A one-dimensional cluster A₂BC with contact forces

The real line holds two bosons A of mass 1, one particle B of mass 1 and a fixed centre C. H = Σpᵢ²/2mᵢ + Σgᵢⱼδ(xᵢ − xⱼ) over six pairs (ħ = 1), where g(AA) = −1, g(AB) = −4, g(AC) = −3 and g(BC) = −3. Is A₂BC stable, and where is the bottom E of its spectrum?

Decimal bounds, including those on the margin of stability, are rounded outwards (lower ones down, upper ones up). Percentages come from the printed bounds.

A pair of reduced mass μ has the cusp exp(−κ|x|), with κ = −μg: κ(AA) = 1 × 1/2 = 1/2, κ(AB) = 4 × 1/2 = 2, κ(AC) = 3 × 1 = 3 and κ(BC) = 3 × 1 = 3. So A₂ is bound at −½ × 1/2 × 1 = −1/4, AB is bound at −½ × 2 × 4 = −4, AC is bound at −½ × 3 × 3 = −9/2 and BC is bound at −½ × 3 × 3 = −9/2.

Share each particle's kinetic energy equally among its attractive pairs (three for A, three for B), which then have reduced masses μ(AA) = 3/2, μ(AB) = 3/2, μ(AC) = 3 and μ(BC) = 3. That gives E ≥ −Σμg²/2 = −261/4 = −65.2500.

Barta: E is at least the least Hψ/ψ of any positive ψ. The product ψ of the six cusps cancels every δ, and decays in each gap at the rate a = Σκ of the pairs spanning it. With vᵢ = −∂ᵢ ln ψ/mᵢ, the six orderings up to reflection have
ordering | a | v | Hψ/ψ = −Σ½mv² | probability, rounded to sum to 1
AABC | 11/2, 10, 9 | −11/2, −9/2, 1, 0 | −121/8 − 81/8 − 1/2 = −103/4 | 0.1278
AACB | 11/2, 10, 7 | −11/2, −9/2, 0, 7 | −121/8 − 81/8 − 49/2 = −199/4 | 0.1643
ABAC | 11/2, 17/2, 9 | −11/2, −3, −1/2, 0 | −121/8 − 9/2 − 1/8 = −79/4 | 0.1504
ABCA | 11/2, 17/2, 11/2 | −11/2, −3, 0, 11/2 | −121/8 − 9/2 − 121/8 = −139/4 | 0.2461
ACAB | 11/2, 17/2, 7 | −11/2, 0, 3/2, 7 | −121/8 − 9/8 − 49/2 = −163/4 | 0.1933
BAAC | 7, 17/2, 9 | −7, −3/2, −1/2, 0 | −49/2 − 9/8 − 1/8 = −103/4 | 0.1181
The least value, in AACB, proves E ≥ −199/4 = −49.7500. The probabilities go as 1/Πa, and averaging with their unrounded values gives E ≤ −231509/6828 ≤ −33.9058.

The v need not be a gradient. Squaring ∂ᵢ + mᵢvᵢ proves E ≥ −max Σ½mv² whenever the separation speeds of two neighbours, before and after their exchange, add up to at least −2g: 2 for AA, 8 for AB, 6 for AC and 6 for BC. The centre C keeps v = 0. The optimum rounds to this, with v reversed and negated in mirror images.
ordering | v | Σ½mv²
AABC | −6.39, −5.39, −0.66, 0 | 35.1599
AACB | −5.05, −4.05, 0, 5.34 | 35.2103
ABAC | −7.04, −4.42, −1.15, 0 | 35.21025
ABCA | −6.15, −3, 0, 4.85 | 35.1725
ACAB | −4.51, 0, 1.95, 6.8 | 35.1913
BAAC | −7.87, −2.49, −1.49, 0 | 35.17855
In ABCA, for instance, AB has 3.15 + 4.85 = 8 with BACA, BC has 3 + 3 = 6 with ACBA and CA has 4.85 + 1.15 = 6 with ABAC. Hence E ≥ −35.2103.

For an upper bound, let the rate in a gap depend freely on the two groups that it separates: a = 5.5 for A–ABC, 6.6 for B–A₂C, 10.4 for C–A₂B, 10 for A₂–BC and 8.9 for AB–AC.
ordering | probability | v | Σ½mv² | contacts Σga
AABC | 0.1172 | −5.5, −4.5, −0.4, 0 | 25.33 | −5.5 − 40 − 31.2 = −76.7
AACB | 0.1847 | −5.5, −4.5, 0, 6.6 | 47.03 | −5.5 − 30 − 19.8 = −55.3
ABAC | 0.1317 | −5.5, −3.4, −1.5, 0 | 22.03 | −22 − 35.6 − 31.2 = −88.8
ABCA | 0.2491 | −5.5, −3.4, 0, 5.5 | 36.03 | −22 − 26.7 − 16.5 = −65.2
ACAB | 0.2075 | −5.5, 0, 2.3, 6.6 | 39.55 | −16.5 − 26.7 − 26.4 = −69.6
BAAC | 0.1098 | −6.6, −2.3, −1.5, 0 | 25.55 | −26.4 − 8.9 − 31.2 = −66.5
The unrounded entries give E ≤ −34.3397, and sums of 3, 8 and 24 such functions, with identical particles told apart and then symmetrized, give −34.4540, −34.6644 and −34.7404 (1.5 s).

Against E ≤ −34.7404, relative gaps are 88% for shared kinetic energy, 43% for Barta and 1.3% for the unrounded v, whose bound is −35.1885 (20 ms). Uncertified, the optimum's multipliers (and the trial state) give probability 0.258 (0.254) to ABCA, 0.233 (0.220) to ACAB and 0.225 (0.203) to AACB, the trial state's three likeliest orderings, while ⟨δ⟩ is 2.67 (2.65) for AA, 3.42 (3.33) for AB, 4.34 (4.33) for AC and 4.76 (4.69) for BC.

The same bound on the fragments gives thresholds of at least −18.0625 for A + ABC, at least −10.6879 for B + A₂C, at least −9.8386 for C + A₂B, −17/2 for AB + AC and −19/4 for A₂ + BC. So A₂BC is stable, by at least 16.6779, or about 48% of |E|.